Ground-state bootstrap of a chain of quartic oscillators

On the whole of ℝ³, with ħ = 1, H = ½(p_x² + p_y² + p_z²) + V and
  V = 0.5(x² + y² + z²) + 0.1(x⁴ + y⁴ + z⁴) + 0.25(y − z)⁴ + xy.
Bound the ground energy E₀ on both sides.

Bounds, including derived ones, are rounded outwards (lower ones down, upper ones up). Widths, growth factors and percentages come from the printed numbers, and keep two significant digits.

Expanded, V = 0.1x⁴ + 0.35y⁴ − y³z + 1.5y²z² − yz³ + 0.35z⁴ + 0.5x² + xy + 0.5y² + 0.5z². The ground state is invariant under (x, y, z) → (−x, −y, −z). The partial derivatives of V are
  V_x = 0.4x³ + x + y
  V_y = 1.4y³ − 3y²z + 3yz² − z³ + x + y
  V_z = −y³ + 3y²z − 3yz² + 1.4z³ + z
Stationarity, ⟨[H, O]⟩ = 0, gives
  O = xp_x: ⟨p_x²⟩ = 0.4⟨x⁴⟩ + ⟨x²⟩ + ⟨xy⟩
  O = yp_y: ⟨p_y²⟩ = 1.4⟨y⁴⟩ − 3⟨y³z⟩ + 3⟨y²z²⟩ − ⟨yz³⟩ + ⟨xy⟩ + ⟨y²⟩
  O = zp_z: ⟨p_z²⟩ = −⟨y³z⟩ + 3⟨y²z²⟩ − 3⟨yz³⟩ + 1.4⟨z⁴⟩ + ⟨z²⟩
  O = xp_y − yp_x: −0.4⟨x³y⟩ + 1.4⟨xy³⟩ − 3⟨xy²z⟩ + 3⟨xyz²⟩ − ⟨xz³⟩ + ⟨x²⟩ − ⟨y²⟩ = 0
  O = xp_z − zp_x: −0.4⟨x³z⟩ − ⟨xy³⟩ + 3⟨xy²z⟩ − 3⟨xyz²⟩ + 1.4⟨xz³⟩ − ⟨yz⟩ = 0
So E₀ = ⟨ε⟩, with ε = 0.3x⁴ + 1.05y⁴ − 3y³z + 4.5y²z² − 3yz³ + 1.05z⁴ + x² + 2xy + y² + z².

Every state has ⟨O†O⟩ ≥ 0, and the ground state also has ⟨O†[H, O]⟩ ≥ 0, as O cannot lower its energy. For O = ∂_x + W, with a polynomial W, these are ⟨P⟩ ≥ 0 and ⟨N⟩ ≥ 0, where
  P = xV_x + W² − W_x, N = ½V_xx − 2WV_x + 0.5|∇W|², and likewise in the other variables.

From below:
  O = ∂_x + x + 0.43y + 0.05z: P₁ = 0.4x⁴ + 2x² + 1.86xy + 0.1xz + 0.1849y² + 0.043yz + 0.0025z² − 1
  O = ∂_y + 0.43x + 1.3y − 0.26z: P₂ = 1.4y⁴ − 3y³z + 3y²z² − yz³ + 0.1849x² + 2.118xy − 0.2236xz + 2.69y² − 0.676yz + 0.0676z² − 1.3
  O = ∂_z + 0.05x − 0.26y + 1.4z: P₃ = −y³z + 3y²z² − 3yz³ + 1.4z⁴ + 0.0025x² − 0.026xy + 0.14xz + 0.0676y² − 0.728yz + 2.96z² − 1.4
  ε − 0.5P₁ − 0.5P₂ − 0.5P₃ = 0.1x⁴ + 0.35y⁴ − y³z + 1.5y²z² − yz³ + 0.35z⁴ − 0.0937x² + 0.024xy − 0.0082xz − 0.47125y² + 0.6805yz − 0.51505z² + 1.85
This equals 1.62 + vᵀGv, where the positive pivots of G's Gaussian elimination show that it is a sum of squares:
  v = (z², yz, y², xz, xy, x², 1), G = [0.35, −0.5, 0.33, 0, −0.011, −0.003, −0.257525; −0.5, 0.84, −0.5, 0.011, 0.002, 0.01, 0.34025; 0.33, −0.5, 0.35, −0.002, 0, −0.02, −0.235625; 0, 0.011, −0.002, 0.006, −0.01, 0, −0.0041; −0.011, 0.002, 0, −0.01, 0.04, 0, 0.012; −0.003, 0.01, −0.02, 0, 0, 0.1, −0.04685; −0.257525, 0.34025, −0.235625, −0.0041, 0.012, −0.04685, 0.23], pivots ≈ 0.35, 0.13, 0.032, 0.0050, 0.021, 0.091, 0.0093
Hence E₀ ≥ 1.62.

From above:
  O = ∂_x + 1.4x: N₄ = −1.12x⁴ − 2.2x² − 2.8xy + 1.48
  O = ∂_y + 2.1y − 0.2z: N₅ = −5.88y⁴ + 13.16y³z − 13.8y²z² + 5.4yz³ − 0.4z⁴ − 4.2xy + 0.4xz − 2.1y² − 2.6yz + 1.5z² + 2.725
  O = ∂_z − 0.2y + 2z: N₆ = −0.4y⁴ + 5.2y³z − 13.2y²z² + 12.56yz³ − 5.6z⁴ + 1.5y² − 2.6yz − 1.9z² + 2.52
  −ε − 0.38N₄ − 0.25N₅ − 0.26N₆ = 0.1256x⁴ + 0.524y⁴ − 1.642y³z + 2.382y²z² − 1.6156yz³ + 0.506z⁴ − 0.164x² + 0.114xy − 0.1xz − 0.865y² + 1.326yz − 0.881z² − 1.89885
This equals −2.44 + vᵀGv:
  v = (z², yz, y², xz, xy, x², 1), G = [0.506, −0.8078, 0.49, 0, −0.019, −0.026, −0.4405; −0.8078, 1.402, −0.821, 0.019, −0.01, 0.04, 0.663; 0.49, −0.821, 0.524, 0.01, 0, −0.034, −0.4325; 0, 0.019, 0.01, 0.052, −0.04, 0, −0.05; −0.019, −0.01, 0, −0.04, 0.068, 0, 0.057; −0.026, 0.04, −0.034, 0, 0, 0.1256, −0.082; −0.4405, 0.663, −0.4325, −0.05, 0.057, −0.082, 0.54115], pivots ≈ 0.51, 0.11, 0.036, 0.041, 0.022, 0.12, 0.010
Hence E₀ ≤ 2.44.

Give weight 1 to x, y and z and weight 2 to each momentum. Both conditions, for all O up to a total weight, and stationarity, for products of two such O, form a semidefinite program in the moments. Its least and greatest ⟨H⟩ bound E₀, and its duals are checked exactly. The width between the bounds is relative to the zero-point energy, E₀ − min V ≈ 1.88.

constraints | free moments | lower | upper | width | seconds
⟨V⟩ with position moments only | 21 | −0.0001 | none | — | 0.02
weight 2, without ⟨O†[H, O]⟩ ≥ 0 | 18 | 1.65 | none | — | 0.02
weight 2 (13 operators) | 18 | 1.65 | 2.24 | 0.31 | 0.07
weight 3 (32 operators) | 52 | 1.8778 | 1.898 | 0.011 | 0.4
weight 4 (71 operators) | 109 | 1.8792860 | 1.87945 | 8.7×10⁻⁵ | 3
weight 5 (140 operators) | 225 | 1.87929175 | 1.87929194 | 1.0×10⁻⁷ | 34

Trial states give E₀ ≤ 2.01 (Hartree product) and E₀ ≤ 1.87929177 (24 oscillator states a variable). The bootstrap's upper bound passes the first at weight 3.

With constraints left out at weight 4, each bound's distance from the opposite end of the best interval, [1.87929175, 1.87929177], grows by the factor in brackets:

restriction | lower | upper
momenta appear in no product | 1.8747 (×800) | 2.13 (×1600)
no product of two momenta | 1.879246 (×7.9) | 1.87952 (×1.4)
no O above weight 2 mixes three variables | 1.8792854 (×1.1) | 1.87948 (×1.2)
⟨O†[H, O]⟩ ≥ 0 only to weight 3, stationarity kept | 1.8778 (×260) | 1.898 (×120)
no O of weight 4 acts on y | 1.87905 (×42) | 1.8865 (×46)

The same constraints bound other means. The further columns are uncertified.

mean of | certified at weight 4 | a loose optimum at weight 2, without ⟨O†[H, O]⟩ ≥ 0 | Hartree product state
x² | [0.46854, 0.46875] | 0.5782 | 0.41
y² | [0.37855, 0.37877] | 0.46 | 0.29
z² | [0.34302, 0.34312] | 0.38 | 0.29
xy | [−0.12637, −0.12618] | −0.20 | 0 within 10⁻⁴
yz | [0.10774, 0.10790] | 0.095 | 0 within 10⁻⁴
xz | [−0.05160, −0.05149] | −0.058 | 0 within 10⁻⁴
x⁴ | [0.62034, 0.62073] | 0.3344 | 0.49
p_x² | [0.59055, 0.59061] | 0.51 | 0.61

The loose optimum has ⟨x⁴⟩/⟨x²⟩² = 1.00, as if |x| took a single value, while the true ratio is in [2.823, 2.828]. O = x − 0.8y − 0.52z − 0.03x³ + 0.02x²y has zero mean, ⟨O[H, O]⟩ ≤ 0.9039 and ⟨O²⟩ ≥ 1.0889, so E₁ − E₀ ≤ 0.831 (diagonalization gives 0.829). A Gaussian with variances 0.41, 0.29 and 0.29 gives E₀ ≤ 2.016, above the best upper bound by 7.3% of the zero-point energy.